Bounds on ground-state correlations in the Hubbard model on the dimerized chain at n = 1

Spin-½ electrons move on an infinite one-dimensional lattice with sites A and B in each cell. Each cell's bonds, with the far end's cell offset in brackets, are of two types:
  α (strong): A–B, with t = 1
  β (weak): B–A(1), with t = 0.7
Each site has two bonds.

  H = −Σ_bonds t T_ij + Σ_sites (U/2) q_i²,

with T_ij = Σ_σ (c†_iσ c_jσ + h.c.) and q_i = n_i − 1. Here U = 2. There is n = 1 electron per site, and e is the ground-state energy per site. What can be proved about ⟨q(A0)²⟩ and ⟨S(A0)·S(B0)⟩, with S_i the spin at i, and about other local means, in any ground state averaged over the translations and point symmetries of H? Sites are named by position, so B1 is site B of cell 1.

Bounds and proved ranges are rounded outwards (lower ends down, upper ends up). Percentages and ratios come from the printed numbers.

Averaging also over spin rotations and the particle–hole symmetry changes none of the means bounded here. The state's expectation values (moments) have the given density, and obey four more kinds of constraint. Minimizing and maximizing a mean over all symmetric moments that do so is a semidefinite program, whose dual certifies the range.

Positivity: ⟨O†O⟩ ≥ 0 for every O on one bond, and for all linear combinations of the following. Operators are taken from windows: those of radius 0 to 7, counted in bonds, around the sites B0 A1 hold 2, 4, 6, 8, 10, 12, 14 and 16 sites. The largest supplies c_i; b_i. That of radius 5 supplies S_i; {n_i, n_i²}; c_i c_i; c†_i c_j; c_i c_j; q_i c_j; S_i c_j; c†_i c_j c_j; S_i S_j. Here a pair i, j is a bond; b_iσ = (2n_i,−σ − 1)c_iσ. Adjoints and all spin components are included. Positivity is also imposed for all O on the sites A0 B0 A1 B1. These involve 849 moments and give e ≥ −0.72554.

Energy: a ground state lies below every trial state. Uncorrelated sites, filled at random so as to minimize just the on-site terms, have energy 0. A Hartree–Fock state (local spins up to 0.18, hardly any net spin) gives e ≤ −0.63167. Matrix-product states of bond dimension 16 and 40 give e ≤ −0.71881 and −0.71947. So the moments' energy is held below −0.71947.

Stationarity: ⟨[H, O]⟩ = 0 for every number-conserving O. A search among O of low degree gave 29 independent equations with no new moments, raising the bound to −0.72491. Examples follow. We write P_ij = c†_i↑ c†_i↓ c_j↓ c_j↑ + h.c., X_ij = Σ_σ (c†_iσ c_jσ + h.c.)(n_i,−σ − ½), Y_ij = Σ_σ (c†_iσ c_jσ + h.c.)(n_i,−σ − n_j,−σ)², S_ij = ½ c†_i σ c_j + h.c. (σ being the Pauli matrices) and R_kij = c†_k↑ c†_k↓ (c_i↓ c_j↑ + c_j↓ c_i↑) + h.c.
O = Σ_σ (n_i,−σ − ½) c†_iσ c_jσ − h.c., with i = B0, j = A0, gives after merging equivalent terms
  −1 + 2⟨q(A0)²⟩ − ⟨q(A0) q(B0)⟩ + 4⟨S(A0)·S(B0)⟩ + 2⟨P(A0,B0)⟩ + ⟨Y(A0,B0)⟩ + 0.7⟨X(A0,A1)⟩ − 0.35⟨q(B0) T(A0,A1)⟩ + 1.4⟨S(B0)·S(A0,A1)⟩ + 0.7⟨R(B0,A0,A1)⟩ = 0.
From the best trial state's unrounded means these terms are about −1.00, 0.63, 0.23, −1.75, 0.47, 1.49, −0.01, 0.08, −0.30 and 0.16, which cancel to two decimals. Without stationarity, the moments found at the lowest and highest ⟨q(A0)²⟩ make it −0.40 and 0.37.
O = Σ_σ (n_i,−σ − ½) c†_iσ c_jσ − h.c., with i = A1, j = B0, gives after merging equivalent terms
  −0.7 + 1.4⟨q(A0)²⟩ + ⟨X(A1,A0)⟩ − 0.7⟨q(B0) q(A1)⟩ + 2.8⟨S(B0)·S(A1)⟩ + 1.4⟨P(B0,A1)⟩ + ⟨Y(B0,A1)⟩ − 0.5⟨q(A1) T(B0,B1)⟩ + 2⟨S(A1)·S(B0,B1)⟩ + ⟨R(A1,B0,B1)⟩ = 0.
From the best trial state's unrounded means these terms are about −0.70, 0.44, 0.06, 0.03, −0.19, 0.06, 0.39, 0.11, −0.43 and 0.23, which cancel to two decimals. Without stationarity, the moments found at the lowest and highest ⟨q(A0)²⟩ make it −0.13 and 0.12.

Stability: the state is a ground state of H − μN for some chemical potential μ, so ⟨O†[H − μN, O]⟩ ≥ 0. This is imposed for linear combinations of one-site operators from the window of radius 5. Particle–hole symmetry allows μ = 0, so they may add or remove particles. For Hermitian O it is the sum rule ⟨[O, [H, O]]⟩ ≥ 0:
  O = q(A1) gives ⟨T(A1,B1)⟩ + 0.7⟨T(B0,A1)⟩ ≥ 0.

The table has the proved ranges as constraints are added, and then as some are weakened again.
constraints | ⟨q(A0)²⟩ | ⟨S(A0)·S(B0)⟩ | seconds
single bonds and energy | 0.0548 to 0.7510 | −0.709 to 0.058 | <0.1
positivity and energy | 0.2656 to 0.3565 | −0.486 to −0.352 | 4
+ stationarity | 0.3037 to 0.3259 | −0.451 to −0.392 | 5
+ stability | 0.3037 to 0.3259 | −0.451 to −0.392 | 5
all four, with the mean-field ceiling −0.63167 | 0.2495 to 0.3447 | −0.466 to −0.145 | 5
no energy ceiling | 0.1776 to 0.3447 | −0.466 to −0.029 | 4
no energy ceiling and no stability | 0.0000 to 1.0000 | −0.475 to 0.250 | 3
For ⟨q(A0)²⟩, stationarity narrows the range by 76%. With no ceiling it is 7.5 times as wide, and there stability cuts 83% of the range. For ⟨S(A0)·S(B0)⟩, stationarity narrows the range by 56%. With no ceiling it is 7.4 times as wide, and there stability cuts 40% of the range.

With all constraints, the proved ranges are these, beside uncertified values.
mean | bonds apart | proved range | best trial state | mean field
⟨q(A0)²⟩ | 0 | 0.3037 to 0.3259 | 0.3152 | 0.4346
⟨T(B0,A1)⟩ | 1 | 0.591 to 0.768 | 0.621 | 0.796
⟨T(A0,B0)⟩ | 1 | 1.522 to 1.655 | 1.634 | 1.575
⟨T(B0,A2)⟩ | 3 | −0.236 to −0.039 | −0.085 | −0.158
⟨T(A0,B1)⟩ | 3 | −0.482 to −0.363 | −0.445 | −0.417
⟨S(A0)·S(B0)⟩ | 1 | −0.451 to −0.392 | −0.438 | −0.265
⟨S(B0)·S(A1)⟩ | 1 | −0.136 to −0.049 | −0.068 | −0.092
⟨S(A0)·S(A1)⟩ | 2 | 0.005 to 0.069 | 0.030 | 0.034
⟨S(A0)·S(B1)⟩ | 3 | −0.131 to −0.021 | −0.060 | −0.049
⟨q(B0) q(A1)⟩ | 1 | −0.070 to −0.030 | −0.043 | −0.079
⟨q(A0) q(B0)⟩ | 1 | −0.241 to −0.208 | −0.233 | −0.310
⟨q(A0) q(A1)⟩ | 2 | −0.028 to 0.005 | −0.009 | −0.006
⟨q(A0) q(B1)⟩ | 3 | −0.047 to 0.026 | −0.013 | −0.022
⟨P(B0,A1)⟩ | 1 | 0.032 to 0.065 | 0.043 | 0.079
⟨P(A0,B0)⟩ | 1 | 0.210 to 0.240 | 0.233 | 0.310
⟨P(A0,A1)⟩ | 2 | −0.025 to 0.003 | −0.009 | −0.006

The sign of the spin correlation is antiferromagnetic for ⟨S(A0)·S(B0)⟩, ⟨S(B0)·S(A1)⟩ and ⟨S(A0)·S(B1)⟩, and ferromagnetic for ⟨S(A0)·S(A1)⟩. The ranges prove, for instance, ⟨T(A0,B0)⟩ > ⟨T(B0,A1)⟩, ⟨S(B0)·S(A1)⟩ > ⟨S(A0)·S(B0)⟩, ⟨q(B0) q(A1)⟩ > ⟨q(A0) q(B0)⟩ and ⟨P(A0,B0)⟩ > ⟨P(B0,A1)⟩. They exclude the mean-field value of 7 of these means. The energy itself is known to 0.76% of the 0.71947 gained over the uncorrelated sites: −0.72491 ≤ e ≤ −0.71947.